Sturmian bounds for H₇⁶⁺ as an uneven chain

Nuclei 1–7, each of charge 1, are fixed on the z axis at 0, 0.5, 1.25, 2, 2.75, 3.5 and 4. An electron in ℝ³, at distances r₁, …, r₇ from them, has H = −½Δ − 1/r₁ − … − 1/r₇ in atomic units. We enclose its ground energy E.

Bounds are rounded outwards (lower ones down, upper ones up), and the ratios Mv/v up for E's lower bound and down for its upper one. Gaps and percentages of −E come from the printed bounds.

The point group D∞h makes the sites within {1,7}, {2,6} and {3,5} equivalent. The table gives the distances Rᵢⱼ, the potential of the other charges Zⱼ, and ⟨H⟩ (rounded up) in each nucleus's own 1s orbital. Distances, overlaps and matrices are shown rounded, but used unrounded.
site | to 1 | to 2 | to 3 | to 4 | to 5 | to 6 | to 7 | Σ Zⱼ/Rᵢⱼ | 1s energy
1 | 0 | 0.5 | 1.25 | 2 | 2.75 | 3.5 | 4 | 4.20 | −3.41
2 | 0.5 | 0 | 0.75 | 1.5 | 2.25 | 3 | 3.5 | 5.06 | −3.83
3 | 1.25 | 0.75 | 0 | 0.75 | 1.5 | 2.25 | 2.75 | 4.94 | −4.14
4 | 2 | 1.5 | 0.75 | 0 | 0.75 | 1.5 | 2 | 5.00 | −4.23
Site 4 gives E ≤ −4.23, and merging all 7 units of charge gives E ≥ −24.5.

In the inner product of −½Δ + k²/2, k/rᵢ = Σₙ Pᵢₙ/n, where Pᵢₙ projects on the n² Sturmians of shell n about site i (hydrogen orbitals, all with exponent k). So H ≥ −k²/2 exactly when K = Σ ZᵢPᵢₙ/n is at most k (Birman–Schwinger). Past shell N, replacing 1/n by 1/(N+1) raises K and gives a lower bound on E, while replacing it by 0 gives an upper bound. As Σₙ Pᵢₙ = 1, either leaves a finite matrix.

For N = 1, K ≤ 3.5 + ½Σ ZᵢPᵢ₁, and that sum's nonzero eigenvalues are those of Mᵢⱼ = S(Rᵢⱼ)Zⱼ, with the overlap S(R) = (1+kR)e^(−kR). For a positive v, the top one lies between the least and greatest (Mv)ᵢ/vᵢ (Collatz–Wielandt). At k = 4.3, S(0.5) = 0.367, S(0.75) = 0.168, S(1.25) = 0.030, S(1.5) = 0.012, S(2) = 0.0018, S(2.25) = 0.00067 and the rest are under 0.0005. Here are M, with its columns summed over equivalent sites, and a v:
M | 1,7 | 2,6 | 3,5 | 4 | v | Mv/v
1 | 1.000 | 0.367 | 0.030 | 0.002 | 1 | 1.399
2 | 0.367 | 1.000 | 0.169 | 0.012 | 1 | 1.548
3 | 0.030 | 0.169 | 1.012 | 0.168 | 1 | 1.378
4 | 0.004 | 0.024 | 0.336 | 1 | 1 | 1.364
So K ≤ 3.5 + 1.548/2 ≤ 4.3, and E ≥ −9.245.
For the upper bound, K ≥ Σ ZᵢPᵢ₁. At k = 2.25, S(0.5) = 0.690, S(0.75) = 0.497, S(1.25) = 0.229, S(1.5) = 0.150, S(2) = 0.061, S(2.25) = 0.038, S(2.75) = 0.015, S(3) = 0.0091, S(3.5) = 0.0034 and S(4) = 0.0012. Here are M, with its columns summed over equivalent sites, and a v:
M | 1,7 | 2,6 | 3,5 | 4 | v | Mv/v
1 | 1.001 | 0.693 | 0.244 | 0.061 | 4 | 2.325
2 | 0.693 | 1.009 | 0.536 | 0.150 | 5 | 2.385
3 | 0.244 | 0.536 | 1.150 | 0.497 | 6 | 2.255
4 | 0.122 | 0.299 | 0.994 | 1 | 6 | 2.325
So K reaches 2.255 ≥ 2.25, and E ≤ −2.53125.

More shells, with k tuned, give these bounds in interval arithmetic. Only functions invariant under D∞h are needed, as the ground state is positive.
N | functions | tail 7/(N+1) | lower | upper | gap/(−E) | time
1 | 4 | 7/2 | −8.95 | −2.61 | 123% | 50 ms
2 | 11 | 7/3 | −6.26 | −3.52 | 53% | 30 ms
3 | 22 | 7/4 | −5.56 | −4.26 | 25% | 30 ms
4 | 36 | 7/5 | −5.31 | −4.68 | 12% | 30 ms
6 | 75 | 1 | −5.19 | −5.04 | 2.9% | 50 ms
8 | 128 | 7/9 | −5.162 | −5.116 | 0.89% | 50 ms
12 | 276 | 7/13 | −5.154 | −5.142 | 0.23% | 0.1 s
16 | 480 | 7/17 | −5.1513 | −5.1470 | 0.084% | 0.3 s
20 | 740 | 1/3 | −5.1507 | −5.1484 | 0.045% | 0.8 s
From N = 12 to 20 the gap falls like N^−3.2. The upper bound passes site 4's −4.23 by N = 3. An uncertified Ritz calculation in 301 Gaussians gives −5.1497.

A cut only misprices the weight beyond it. Here, uncertified, are the N = 20 trial state's weights ⟨Pᵢₙ⟩ in percent, the Gaussians' ⟨1/rᵢ⟩ = −∂E/∂Zᵢ, and the same derivative of the N = 2 lower bound.
site | n=1 | 2 | 3 | 4 | 5 | 6 | n>6 | ⟨1/rᵢ⟩ | at N=2
1 | 4.9 | 11.9 | 18.0 | 20.4 | 17.7 | 11.6 | 15.5 | 0.607 | 1.30
2 | 14.3 | 18.4 | 22.7 | 18.1 | 12.4 | 6.4 | 7.7 | 0.831 | 1.52
3 | 33.2 | 27.9 | 21.3 | 8.3 | 5.3 | 1.4 | 2.6 | 1.20 | 1.44
4 | 43.6 | 31.0 | 18.2 | 2.9 | 2.9 | 0.1 | 1.3 | 1.38 | 1.38
So ⟨−½Δ⟩ ≈ −5.150 + 2×0.607 + 2×0.831 + 2×1.20 + 1.38 ≈ 1.5. Cutting only some sites from 20 shells to 2 drops the lower bound from −5.151 to −5.583 for {1,7} (8.4% of −E), −5.422 for {2,6} (5.3%), −5.263 for {3,5} (2.2%) and −5.175 for {4} (0.47%).

Multiplying every length by t, at N = 20, with the nuclear repulsion U ≥ 16.70/t:
t | E | gap/(−E) | E + U at least
0.25 | [−12.2111, −12.2100] | 0.0090% | 54.5
0.5 | [−8.1962, −8.1948] | 0.017% | 25.2
0.75 | [−6.2864, −6.2846] | 0.029% | 15.9
1 | [−5.1507, −5.1484] | 0.045% | 11.5
1.25 | [−4.3906, −4.3878] | 0.064% | 8.96
1.5 | [−3.8431, −3.8397] | 0.089% | 7.29
2 | [−3.1030, −3.0983] | 0.15% | 5.24
E rises with t (Lieb–Simon), so each row's lower bound holds out to the next, starting from −24.5 at t = 0. That keeps E + U above hydrogen's −0.5 for all t ≤ 2.